Delsarte–Yudin bounds for 8 particles on the sphere S³ with the long-range repulsion −r³

N = 8 classical particles lie on the unit sphere in ℝ⁴, and r is the chord between two. The energy E sums −r³ over all 28 pairs, and E₀ is its minimum. Particles may coincide.

Bounds are rounded outwards (lower ones down, upper ones up) after allowing for numerical error, which can move even a round value. Gaps and the slack on the trial come from the printed bounds.

With t = x·y = 1 − r²/2, a pair has f(t) = −(2 − 2t)^(3/2). The zonal polynomials of S³ are P₁ = t, P₂ = (4t² − 1)/3, P₃ = 2t³ − t, P₄ = (16t⁴ − 12t² + 1)/5, P₅ = (16t⁵ − 16t³ + 3t)/3, … By the addition theorem, each structure factor S_k = 1 + (1/4) Σ_pairs P_k(t) is a sum of squares. For h = Σ c_k P_k,
E = 32 c₀ − 4 h(1) + Σ_pairs (f − h) + 4 Σ_(k≥1) c_k S_k,
so E₀ ≥ 32 c₀ − 4 h(1) if h ≤ f and c₁, c₂, … ≥ 0. Numerically f = −3.10 + 4.14 P₁ − 0.847 P₂ − 0.116 P₃ − 0.0362 P₄ − 0.0153 P₅ − 0.00768 P₆ + … The negative P₂ term rules out h = f.

Linear programs find h, and interval arithmetic proves h ≤ f. The dual optimum (uncertified) gives a particle w partners at each contact point t, and its first negative S_k shows the least degree worth trying next.
degree | t (w) with w ≥ 0.01 | f(t) | lower bound | next S_k ≤ −0.002 (k ≤ 20) | seconds
1 | −1 (4), 1 (3) | −8, 0 | −128.000001 | – | <0.01

The best of 300 descents puts the particles on 2 sites, to within r = 0.02: 2 sites holding 4. Pairs of sites lie at t = −1 (×1). Its S_k start 0, 8.0, 0, 8.0, 0, 8.0. Its verified energy gives −128.000001 ≤ E₀ ≤ −127.999999. Random positions average −86.92, so the correlation energy (the amount that the upper bound saves) is 41.08. Relative to the correlation energy, the gap is under 0.0001% at degree 1.

A short certificate is exactly
h = −4.0001 + 4 P₁,
with h ≤ f proved on 17 subintervals. It has h(1) = −0.0001 against f(1) = 0, so E₀ ≥ −128.00280. Its slack on the trial is 0.00280. From unrounded values, the S_k supply under 0.1% of that. The table shares out the rest, assigning the trial's pairs to the nearest local minimum of f − h.
t | P₁ | f | h | pairs | share of slack
−1 | −1 | −8.0000 | −8.0001 | 16 | 57.1%
1 | 1 | 0 | −0.0001 | 12 | 42.9%

The same h gives E₀ ≥ −2.00005N² + 0.00005N for every N.
N | lower | trial's sites × occupancy | upper
6 | −72.00150 | 2×3 | −71.99999
7 | −98.01 | 1×4 + 1×3 | −95.99
8 | −128.00280 | 2×4 | −127.999999
9 | −162.01 | 1×5 + 1×4 | −159.99
10 | −200.00450 | 2×5 | −199.99999

Must particles come close? If all pairs have r ≥ r₀, h ≤ f is only needed there, and degree 20 gives E ≥ −127.9857 for r₀ = 0.02. That exceeds the upper bound, so every ground state has a pair with r < 0.02.